H₄³⁺ as a butterfly: a lower bound from the local energy of a combination of Slater functions

An electron moves around these fixed nuclei, with positions (x, y, z) in bohr:
  1: charge 1 at (0, 1.4, −0.63)
  2: charge 1 at (0, −1.4, −0.63)
  3: charge 1 at (2.1, 0, 0.63)
  4: charge 1 at (−2.1, 0, 0.63)
E is the ground-state energy. In atomic units, without the constant repulsion between the nuclei, H = −∇²/2 + V, where V is the sum over the nuclei of −(charge)/(distance from the nucleus). Write Δ for ∇².
A variational calculation with many Gaussians gives E ≈ −1.7525 (computed). The task is to prove a lower bound without a basis set.

Terms that are alike share a coefficient, and are written as sums:
  Σ is over all the nuclei
  Σ_A is over nuclei 1 and 2
  Σ_B is over nuclei 3 and 4
  Σ_K is over the pair (1, 2), 2.8 apart
  Σ_L is over the pairs (1, 3), (1, 4), (2, 3) and (2, 4), 2.8 apart
  Σ_T is over the triples (1, 2, 3) and (1, 2, 4)
Inside a sum, a, b and d are the electron's distances from the first, second and third nucleus. So |∇a| = 1 and Δa = 2/a, and c = ∇a·∇b is the cosine of the angle between the directions to the two nuclei. Also r² = x² + y² + z².

For a positive function P, which may have cusps but no kink across a surface, the local energy of φ = P is
  W = Hφ/φ = V − ΔP/(2P).
For any state ψ, integration by parts gives ⟨ψ|H − W|ψ⟩ = ∫|∇ψ − ψ∇φ/φ|²/2 ≥ 0, so E ≥ inf W (Barta's inequality). If P is a linear combination of fixed functions, W ≥ a given bound is one linear constraint on the coefficients for each point, so the best bound comes from linear programs, and needs no integrals. Only a few constraints are active. Adding a multiple of f to P changes W at the rate ((V − W)f − Δf/2)/P. The sum of these rates, weighted by the active constraints' Lagrange multipliers, is the rate at which the best bound starts to change, so it gives the coefficient's sign. The exception is an f that outgrows P far away, as a negative coefficient would then make P negative. Limits are for ε → 0⁺. Where W diverges, the constraint is that its leading coefficient is not negative, and the rates are those of that coefficient. The rates use the printed coefficients. Multipliers and optimized values are only computed. The multipliers add up to 1, apart from those where W diverges, and negligible ones are left out. “Proved” means that P > 0 and W ≥ the bound were verified for all configurations by interval arithmetic on boxes, with 1/r as a coordinate far away, and with each pole bounded through its coefficient. Proved bounds are rounded down, and the gaps and their percentages come from the bounds and E as printed.

Far away, W tends to −k²/2 if P falls off as exp(−kr), so the bound can only approach E if k ≤ √(−2E) ≈ 1.87. Start with equal orbitals on all the nuclei, P = Σ(exp(−1.8a)). At a nucleus, W has a pole with coefficient 1.8/P minus the charge. For one nucleus of each kind:
  nucleus 1: P ≈ 1.019, coefficient 0.766
  nucleus 3: P ≈ 1.013, coefficient 0.777
No pole is negative, and E ≥ −2.76 is proved, which leaves a gap of 1.0 to the computed E. W is lowest at (0, 0, 0.2), 1.6 from nuclei 1 and 2, which is constraint (1).

Each new term comes from a scan of simple ones, with exponents and constants sized from the variational calculation. Every candidate in turn is added, with all the coefficients roughly optimized, and is set aside if that fails or makes them very large. One of the rest is picked by how close its bound comes to the computed E, with a penalty for a long formula. The other candidates shown are sampled afterwards, favouring those that gain, but leaving out any that beat it or nearly tie. Pairs of the candidates shown are tried too, though some may be skipped. A pair is kept only if it looks clearly better than those tried that include the term picked and have no tiny coefficient. These tries are reported only when they are adopted.

Round 1. About 80 candidates are tried for a term βf, including these:
  f = Σ_L(exp(−0.9a − 0.9b)), Δf = Σ_L((−1.8/a − 1.8/b + 1.62(1 + c)) exp(−0.9a − 0.9b)).
  f = Σ_T((a + b + d) exp(−0.6a − 0.6b − 0.6d)). It outgrows P far away, so β ≥ 0.
  f = Σ_L((a − b) exp(−1.8a)), Δf = Σ_L((2/a − 2/b − 7.2 + 3.6b/a + 3.24a − 3.24b + 3.6c) exp(−1.8a)).
  f = Σ_B(exp(−1.8a)/(5 + a)), Δf = Σ_B((−3.6/(a(5 + a)) + 3.24/(5 + a) − 2/(a(5 + a)²) + 3.6/(5 + a)² + 2/(5 + a)³) exp(−1.8a)).
With all the coefficients optimized again:
  f | rate at (1) | best β | bound
  Σ_L(exp(−0.9a − 0.9b)) | 0.75 | 25 | −2.17
  Σ_T((a + b + d) exp(−0.6a − 0.6b − 0.6d)) | 3.4 | 1.8 | −1.89
  Σ_L((a − b) exp(−1.8a)) | 2.6 | 0.12 | −2.47
  Σ_B(exp(−1.8a)/(5 + a)) | −0.016 | −3.9 | −2.68
Keep Σ_T((a + b + d) exp(−0.6a − 0.6b − 0.6d)), so that P = Σ(exp(−1.8a)) + β Σ_T((a + b + d) exp(−0.6a − 0.6b − 0.6d)).
With β = 1.8, E ≥ −1.886 is proved, which leaves a gap of 0.13.
At the optimum, the active constraints are:
  (1) (0, 0.9, −0.3), 0.60 from nucleus 1: multiplier 0.52
  (2) (1.34, 0, 0.39), 0.80 from nucleus 3: multiplier 0.48

Round 2. About 80 candidates are tried for a term γf, including these:
  f = Σ_B(a exp(−6a)), Δf = Σ_B((2/a − 24 + 36a) exp(−6a)).
  f = exp(−3√(2 + r²)), Δf = (9r²/(2 + r²) + 3r²/((2 + r²)√(2 + r²)) − 9/√(2 + r²)) exp(−3√(2 + r²)).
  f = Σ_L((a + b) exp(−0.9a − 0.9b)), Δf = Σ_L((2/a − 1.8(a + b)/a + 2/b − 1.8(a + b)/b − 3.6(1 + c) + 1.62(1 + c)(a + b)) exp(−0.9a − 0.9b)).
  f = Σ_K((a + b) exp(−0.9a − 0.9b)), Δf = Σ_K((2/a − 1.8(a + b)/a + 2/b − 1.8(a + b)/b − 3.6(1 + c) + 1.62(1 + c)(a + b)) exp(−0.9a − 0.9b)).
  f = Σ_K(exp(−1.8b)/(1 + a) + exp(−1.8a)/(1 + b)), Δf = Σ_K((−3.6/(a(1 + b)) + 3.24/(1 + b) − 2/(b(1 + b)²) + 3.6c/(1 + b)² + 2/(1 + b)³) exp(−1.8a) + (−3.6/(b(1 + a)) + 3.24/(1 + a) − 2/(a(1 + a)²) + 3.6c/(1 + a)² + 2/(1 + a)³) exp(−1.8b)).
  f = Σ_L((a − b)² exp(−0.9a − 0.9b)), Δf = Σ_L((4(a − b)/a − 1.8(a − b)²/a − 4(a − b)/b − 1.8(a − b)²/b + 4(1 − c) + 1.62(1 + c)(a − b)²) exp(−0.9a − 0.9b)).
  f = Σ_L(exp(−0.9a − 0.9b)/(a + b)), Δf = Σ_L((−1.8/(a(a + b)) − 1.8/(b(a + b)) + 1.62(1 + c)/(a + b) − 2/(a(a + b)²) − 2/(b(a + b)²) + 3.6(1 + c)/(a + b)² + 4(1 + c)/(a + b)³) exp(−0.9a − 0.9b)).
With all the coefficients optimized again:
  f | rates at (1), (2) | weighted sum | best γ | bound
  Σ_B(a exp(−6a)) | −0.000023, −0.041 | −0.020 | −1.4 | −1.883
  exp(−3√(2 + r²)) | −0.00028, −0.0028 | −0.0015 | no gain (meaning under about 1% of what is left to gain)
  Σ_L((a + b) exp(−0.9a − 0.9b)) | −0.095, 0.097 | −0.0028 | no gain
  Σ_K((a + b) exp(−0.9a − 0.9b)) | 0.018, −0.044 | −0.012 | no gain
  Σ_K(exp(−1.8b)/(1 + a) + exp(−1.8a)/(1 + b)) | 0.069, −0.021 | 0.026 | 0.13 | −1.884
  Σ_L((a − b)² exp(−0.9a − 0.9b)) | 0.33, 0.0016 | 0.17 | 0.39 | −1.858
  Σ_L(exp(−0.9a − 0.9b)/(a + b)) | 0.018, 0.056 | 0.036 | 1.1 | −1.867
Keep Σ_L((a − b)² exp(−0.9a − 0.9b)), so that P = Σ(exp(−1.8a)) + β Σ_T((a + b + d) exp(−0.6a − 0.6b − 0.6d)) + γ Σ_L((a − b)² exp(−0.9a − 0.9b)).
With γ = 0.4 and β = 3.9, E ≥ −1.859 is proved, which leaves a gap of 0.11.
At the optimum, the active constraints are:
  (1) (1.3, 0, 0.3), 0.87 from nucleus 3: multiplier 0.76
  (2) (0, 1.9, −0.9), 0.57 from nucleus 1: multiplier 0.18
  (3) (0.23, 1.06, −0.45), 0.45 from nucleus 1: multiplier 0.06

Round 3. So far k = 1.8. Try other values in P = Σ(exp(−ka)) + β Σ_T((a + b + d) exp(−ka/3 − kb/3 − kd/3)) + γ Σ_L((a − b)² exp(−0.5ka − 0.5kb)), with k/3 rounded up to two digits, optimizing the coefficients for each:
  k = 1.3: −2.078
  k = 1.4: −2.031
  k = 1.6: −1.943
  k = 1.7: −1.902
  k = 1.8: −1.858
So k stays at 1.8.

Round 4. About 80 candidates are tried for a term δf, including these:
  f = Σ_L((a + b)² exp(−0.9a − 0.9b)), Δf = Σ_L((4(a + b)/a − 1.8(a + b)²/a + 4(a + b)/b − 1.8(a + b)²/b + 4(1 + c) − 7.2(1 + c)(a + b) + 1.62(1 + c)(a + b)²) exp(−0.9a − 0.9b)). It outgrows P far away, so δ ≥ 0.
  f = Σ_L((b² − a²) exp(−3b)), Δf = Σ_L((6a²/b − 18b − 9a² + 12ac + 9b²) exp(−3b)).
  f = Σ_B(exp(−3a)), Δf = Σ_B((9 − 6/a) exp(−3a)).
  f = Σ_L(ab exp(−1.5a − 1.5b)), Δf = Σ_L((2a/b + 2b/a − 6a − 6b + 2c + 4.5ab − 3ac − 3bc + 4.5abc) exp(−1.5a − 1.5b)).
  f = Σ_K(exp(−0.9a − 0.9b)), Δf = Σ_K((−1.8/a − 1.8/b + 1.62(1 + c)) exp(−0.9a − 0.9b)).
  f = Σ_K(b exp(−1.8a) + a exp(−1.8b)), Δf = Σ_K((2/b − 3.6b/a + 3.24b − 3.6c) exp(−1.8a) + (2/a − 3.6a/b + 3.24a − 3.6c) exp(−1.8b)).
  f = Σ_L((a² − b²) exp(−6a)), Δf = Σ_L((−36a + 12b²/a + 36a² − 36b² + 24bc) exp(−6a)).
With all the coefficients optimized again:
  f | rates at (1), (2), (3) | weighted sum | best δ | bound
  Σ_L((a + b)² exp(−0.9a − 0.9b)) | −0.21, −0.21, −0.78 | −0.24 | no gain
  Σ_L((b² − a²) exp(−3b)) | 1.9, −0.0017, −0.0015 | 1.4 | 0.019 | −1.845
  Σ_B(exp(−3a)) | −0.074, −0.00042, −0.0021 | −0.056 | −0.30 | −1.845
  Σ_L(ab exp(−1.5a − 1.5b)) | 0.018, −0.00046, −0.023 | 0.012 | 4.7 | −1.828
  Σ_K(exp(−0.9a − 0.9b)) | −0.0083, −0.012, 0.017 | −0.0074 | −0.61 | −1.856
  Σ_K(b exp(−1.8a) + a exp(−1.8b)) | −0.083, 1.0, 0.067 | 0.12 | 0.033 | −1.857
  Σ_L((a² − b²) exp(−6a)) | 0.00033, 3.0, 3.5 | 0.75 | 0.0024 | −1.857
Keep Σ_L(ab exp(−1.5a − 1.5b)), so that P = Σ(exp(−1.8a)) + β Σ_T((a + b + d) exp(−0.6a − 0.6b − 0.6d)) + γ Σ_L((a − b)² exp(−0.9a − 0.9b)) + δ Σ_L(ab exp(−1.5a − 1.5b)).
With δ = 5, γ = 0.9 and β = 4.3, E ≥ −1.83 is proved, which leaves a gap of 0.078.

So far, P = Σ(exp(−1.8a)) + 4.3 Σ_T((a + b + d) exp(−0.6a − 0.6b − 0.6d)) + 0.9 Σ_L((a − b)² exp(−0.9a − 0.9b)) + 5 Σ_L(ab exp(−1.5a − 1.5b))
gives E ≥ −1.83. The gap is 4.4% of the binding energy, −E.

The search went further. Those steps are left out, as each gained little or was not proved, but they did lead to a better bound. The best one proved is E ≥ −1.823, which leaves a gap of 0.071, and comes from
  P = Σ(exp(−1.8a)) + 11 Σ_T((a + b + d) exp(−0.6a − 0.6b − 0.6d)) + 2 Σ_L((a − b)² exp(−0.9a − 0.9b)) + 9 Σ_L(ab exp(−1.5a − 1.5b)) + 2 Σ_A(exp(−1.8a)).